Ising model on the fcc lattice, with J₁, J₂, J₃, J₄, J₆ and J₇

The infinite fcc lattice consists of the integer points (x, y, z) with x + y + z even, with metric R² = x² + y² + z². Each site has a spin σ = ±1, and H = Σ J σᵢσⱼ, counting each pair once, with couplings labelled by symmetry class.

class | R² | example | pairs per site
1 | 2 | (0,0,0) to (1,1,0) | 6
2 | 4 | (0,0,0) to (2,0,0) | 3
3 | 6 | (0,0,0) to (2,1,1) | 12
4 | 8 | (0,0,0) to (2,2,0) | 6
6 | 12 | (0,0,0) to (2,2,2) | 4
7 | 14 | (0,0,0) to (3,2,1) | 24

Bound the ground-state energy per site, E₀, for (J₁, J₂, J₃, J₄, J₆, J₇) = (−4, 1, 1, −1, −1, −1), (−5, −1, 2, −1, 1, 2) and (12, −4, 2, −11, 11, −6).

With spatial averages C = ⟨σᵢσⱼ⟩, the energy per site is E = 6J₁C₁ + 3J₂C₂ + 12J₃C₃ + 6J₄C₄ + 4J₆C₆ + 24J₇C₇. An inequality that holds in every state of a small cluster can be averaged over all the cluster's symmetry images. That makes it a linear constraint on these moments in any configuration, periodic or not. Below, a, b, c, … are the values on a cluster's sites, in order, and brackets give the classes of their pairs. Each step adds a constraint that the last optimum violates, and minimizes E again. The steps were picked from a wider search, with the final certificate known.

For (−4, 1, 1, −1, −1, −1), E = −24C₁ + 3C₂ + 12C₃ − 6C₄ − 4C₆ − 24C₇. Term by term, E ≥ −73 at the moments (C₁, C₂, C₃, C₄, C₆, C₇) = (1, −1, −1, 1, 1, 1).
On the triangle a (0,0,0), b (1,1,0), c (2,2,2) [ab in class 1; bc in 3; ac in 6], ⟨(b+c−a)²⟩ = 3 − 2C₁ + 2C₃ − 2C₆ ≥ 1, as the sum is odd, so L₁ = 1 − C₁ + C₃ − C₆ ≥ 0. It was −2 at the last optimum; now linear programming gives E ≥ −65 at (1, −1, −1, 1, −1, 1).
On the right triangle a (1,−1,0), b (0,0,0), c (3,1,2) [ab in 1; ac in 6; bc in 7], (a−b+c)² ≥ 1 gives L₂ = 1 − C₁ + C₆ − C₇ ≥ 0. It was −2; now E ≥ −49 at (1, −1, 1, 1, 1, 1).
On (0,0,0), (2,0,0), (1,2,1) [ab in 2; ac, bc in 3], (a+b−c)² ≥ 1 gives L₃ = 1 + C₂ − 2C₃ ≥ 0. It was −2; now E ≥ −47 at (1/2, −1, 0, 1, 1/2, 1).
On (0,0,0), (−2,2,0), (1,0,1) [ac in 1; ab in 4; bc in 7], (a−b+c)² ≥ 1 gives L₄ = 1 + C₁ − C₄ − C₇ ≥ 0. It was −1/2; now E ≥ −44 at (1/2, −1, 0, 1/2, 1/2, 1).
On (0,1,−1), (0,0,0), (3,2,1) [ab in 1; ac, bc in 7], (a+b−c)² ≥ 1 gives L₅ = 1 + C₁ − 2C₇ ≥ 0. It was −1/2; now E ≥ −43 at (1, 1, 1, 1, 1, 1).
The certificate is E + 43 = 18L₁ + 14L₂ + 3L₃ + 6L₄ + 2L₅, in which no term is negative. From above, a search of periodic cells suggests σ = +1 everywhere. Per cell 0 of 6, 0 of 3, 0 of 12, 0 of 6, 0 of 4 and 0 of 24 pairs are antiparallel, which matches the optimum, so E₀ = −43.
Relative to the ordering energy (a uniformly random configuration’s energy minus this one’s), 43, the gap went 70%, 51%, 14%, 9.3%, 2.3%, 0, and dropping one constraint reopens it to 70% (L₁), 51% (L₂), 14% (L₃), 2.8% (L₄) or 2.3% (L₅).

For (−5, −1, 2, −1, 1, 2), E = −30C₁ − 3C₂ + 24C₃ − 6C₄ + 4C₆ + 48C₇. With L₁ to L₅, E ≥ −115 at (1, 1, −1, 1, −1, −1).
On (1,3,0), (3,0,1), (0,1,3) [all pairs in class 7], (a+b+c)² ≥ 1 gives L₆ = 1 + 3C₇ ≥ 0. It was −2; now E ≥ −215/3 at (2/3, 1, −1, 1, −2/3, −1/3).
On (0,0,0), (1,1,0), (−1,0,1) [ab, ac in 1; bc in 3], (b+c−a)² ≥ 1 gives L₇ = 1 − 2C₁ + C₃ ≥ 0. It was −4/3; now E ≥ −53 at (0, 1, −1, 1, −1, −1/3).
On (0,0,0), (2,2,0), (0,0,2) [ac in 2; ab in 4; bc in 6], (b+c−a)² ≥ 1 gives L₈ = 1 − C₂ − C₄ + C₆ ≥ 0. It was −2; now E ≥ −47 at (0, −1, −1, 1, −1, −1/3).
On (1,2,−1), (0,0,0), (2,1,1) [all pairs in class 3], (a+b+c)² ≥ 1 gives L₉ = 1 + 3C₃ ≥ 0. It was −2; now E ≥ −41 at (1/3, −1, −1/3, 1, −1, −1/3).
On the sites of L₄, (b+c−a)² ≥ 1 gives L₁₀ = 1 − C₁ − C₄ + C₇ ≥ 0. It was −2/3; now E ≥ −39 at (1/3, −1/3, −1/3, 1/3, −1, −1/3).
On a (2,1,−1), b (0,0,0), c (1,1,0), d (0,2,0), e (2,1,1) [ac, bc, cd, ce in 1; ae, bd in 2; ab, ad, be, de in 3], ⟨(a+b−c+d+e)²⟩ = 5 − 8C₁ + 4C₂ + 8C₃ ≥ 1, so L₁₁ = 1 − 2C₁ + C₂ + 2C₃ ≥ 0. It was −2/3; now E ≥ −115/3 at (1/3, 1/3, −1/3, 1/3, −1/3, −1/3).
On a (0,0,0), b (2,0,0), c (1,1,0), d (0,−1,1), e (2,1,1) [ac, ad, bc, be, ce in 1; ab in 2; ae, bd, cd in 3; de in 4], ⟨(b+c+d−a−e)²⟩ = 5 − 6C₁ − 2C₂ + 6C₃ − 2C₄ ≥ 1, so L₁₂ = 2 − 3C₁ − C₂ + 3C₃ − C₄ ≥ 0. It was −2/3; now E ≥ −37 at (1/3, 1/3, −1/3, −1/3, −1, −1/3).
The certificate is E + 37 = 16L₆ + 6L₇ + 2L₈ + 3L₁₁ + 4L₁₂ + 2(1 + C₆). Take σ = −1 only where z ≡ 0, 1 mod 4 (4-site cell). Per cell 8 of 24, 4 of 12, 32 of 48, 16 of 24, 16 of 16 and 64 of 96 pairs are antiparallel, which matches the optimum, so E₀ = −37.
Relative to the ordering energy, 37, the gap went 211%, 94%, 43%, 27%, 11%, 5.4%, 3.6%, 0, and dropping one constraint reopens it to 86% (L₆), 3.6% (L₇), 0.60% (L₈), 5.4% (L₁₁) or 3.6% (L₁₂). For general couplings the multipliers are 8J₇ on L₆, −6J₁ − 12J₃ on L₇, 2J₂ − 2J₁ − 8J₃ − 10J₄ on L₈, 3J₂ − 6J₄ on L₁₁, 2J₁ − 2J₂ + 8J₃ + 4J₄ on L₁₂ and 2J₁ − 2J₂ + 8J₃ + 10J₄ + 4J₆ on (1 + C₆). Varying J₃ alone, the proof holds for 7/4 ≤ J₃ ≤ 9/4.

For (12, −4, 2, −11, 11, −6), E = 72C₁ − 12C₂ + 24C₃ − 66C₄ + 44C₆ − 144C₇. With L₁ to L₁₂, E ≥ −142 at (−1/3, −1/3, −1/3, 1/3, −1, 1/3).
On a (1,0,−1), b (0,1,−1), c (1,−1,0), d (0,0,0), e (2,0,0), f (0,−1,1), g (2,1,1), k (2,2,2), add these lines, whose means follow the arrows:
  2gk + ab + ac + ae + ce + cf − (ad + bd + cd + df + eg) → 2C₁
  −de → −C₂
  af + bc + be + dg + ef − (ag + cg) → 3C₃
  bf − (bg + fg) − 2ek → −3C₄
  2dk → 2C₆
  −2(ak + bk + ck + fk) → −8C₇
Over 2⁸ states the least sum is −5, so L₁₃ = 5 + 2C₁ − C₂ + 3C₃ − 3C₄ + 2C₆ − 8C₇ ≥ 0. It was −2; now E ≥ −126 at (−1/3, −1/3, 1/3, 1/3, −1, 1/3).
On a (1,0,−1), b (0,1,−1), c (1,−1,0), d (0,0,0), e (2,0,0), f (1,1,0), g (0,−1,1), k (1,0,1), l (2,1,1), m (2,2,2), add:
  4(ac + ae + ce) + 3lm + 2(ab + af + cg + ck + ef + ek) + bf + fk + gk − (bd + df + dg + dk + fl + kl) − 2(ad + cd + el) → 18C₁
  2(ak + cf) − 2de → 2C₂
  2(ag + bc + be + eg) + bk + dl + fg − 2(al + cl) − 3(fm + km) → C₃
  bg − (bl + gl) − 6em → −7C₄
  3dm → 3C₆
  −3(bm + gm) − 6(am + cm) → −18C₇
Over 2¹⁰ states the least sum is −13, so L₁₄ = 13 + 18C₁ + 2C₂ + C₃ − 7C₄ + 3C₆ − 18C₇ ≥ 0. It was −14/3; now E ≥ −2842/25 at (1/25, 1/25, 13/25, 13/25, −11/25, 13/25).
On the sites of L₁₄, add:
  4(ac + ae + ce + lm) + 2(ab + af + cg + ck + ef + ek) + bf + fk + gk − (fl + kl) − 2(bd + df + dg + dk + el) − 4(ad + cd) → 11C₁
  2(ak + cf) − 4de → 0, in class 2
  2(ag + bc + be + dl + eg) + bk + fg − 2(al + cl) − 4(fm + km) → 0, in class 3
  bg − (bl + gl) − 8em → −9C₄
  8dm → 8C₆
  −4(bm + gm) − 8(am + cm) → −24C₇
Over 2¹⁰ states the least sum is −18, so L₁₅ = 18 + 11C₁ − 9C₄ + 8C₆ − 24C₇ ≥ 0. It was −56/25; now E ≥ −129494/1187 at (−41/1187, −919/1187, −175/1187, 1019/1187, −1087/1187, 127/1187).
On the sites of L₁₄, add:
  3lm + 2(ae + ce + ef + ek) + ab + ac + af + bf + cg + ck + fk + gk − (ad + bd + cd + df + dg + dk + fl + kl) − 2el → 9C₁
  ak + cf − 2de → 0, in class 2
  2(be + eg) + ag + bc + bk + dl + fg − (al + cl) − 3(fm + km) → C₃
  bg − (bl + gl) − 6em → −7C₄
  3dm → 3C₆
  −3(am + bm + cm + gm) → −12C₇
Over 2¹⁰ states the least sum is −10, so L₁₆ = 10 + 9C₁ + C₃ − 7C₄ + 3C₆ − 12C₇ ≥ 0. It was −592/1187; now E ≥ −109 at (−1/10, 3/20, 1/4, 1/2, −7/20, 2/5).
On a cluster of 10 sites, optimized weights (not listed), checked on all 2¹⁰ states, give L₁₇ = 19 + 24C₁ + C₂ + C₃ − 13C₄ + 4C₆ − 24C₇ ≥ 0. It was −1/2; now E ≥ −5754/53 at (−27/265, −57/265, 3/53, 29/53, −177/265, 73/265).
The certificate is E + 5754/53 = (339/53)L₈ + (387/53)L₁₃ + (22/53)L₁₄ + (105/53)L₁₅ + (43/53)L₁₆ + (46/53)L₁₇. Take σ = −1 only where x + y − z ≡ 0 mod 4 (2-site cell, L1₁ order). Per cell 6 of 12, 6 of 6, 12 of 24, 0 of 12, 8 of 8 and 24 of 48 pairs are antiparallel, and the moments are (0, −1, 0, 1, −1, 0), so −5754/53 ≤ E₀ ≤ −98. The gap, (387/53)·1 + (22/53)·1 + (105/53)·1 + (46/53)·1 = 560/53, comes from L₁₃ = 1, L₁₄ = 1, L₁₅ = 1 and L₁₇ = 1. The search did not close it.
Relative to the ordering energy, 98, the gap went 45%, 29%, 16%, 11%, 11%, 11%, and dropping one constraint widens it to 19% (L₈), 27% (L₁₃) or 14% (L₁₅). Dropping another loses only 0.25% (L₁₄), 0.33% (L₁₆) or 0.44% (L₁₇) of that energy. The simpler choice of σ = +1 everywhere has moments (1, 1, 1, 1, 1, 1), so the certificate's nonzero terms are L₁₄ = 12, L₁₅ = 4, L₁₆ = 4 and L₁₇ = 12, and it lies (22/53)·12 + (105/53)·4 + (43/53)·4 + (46/53)·12 = 1408/53 above the lower bound.

The searches whose results were kept took 1 s, with candidate clusters and inequalities already listed.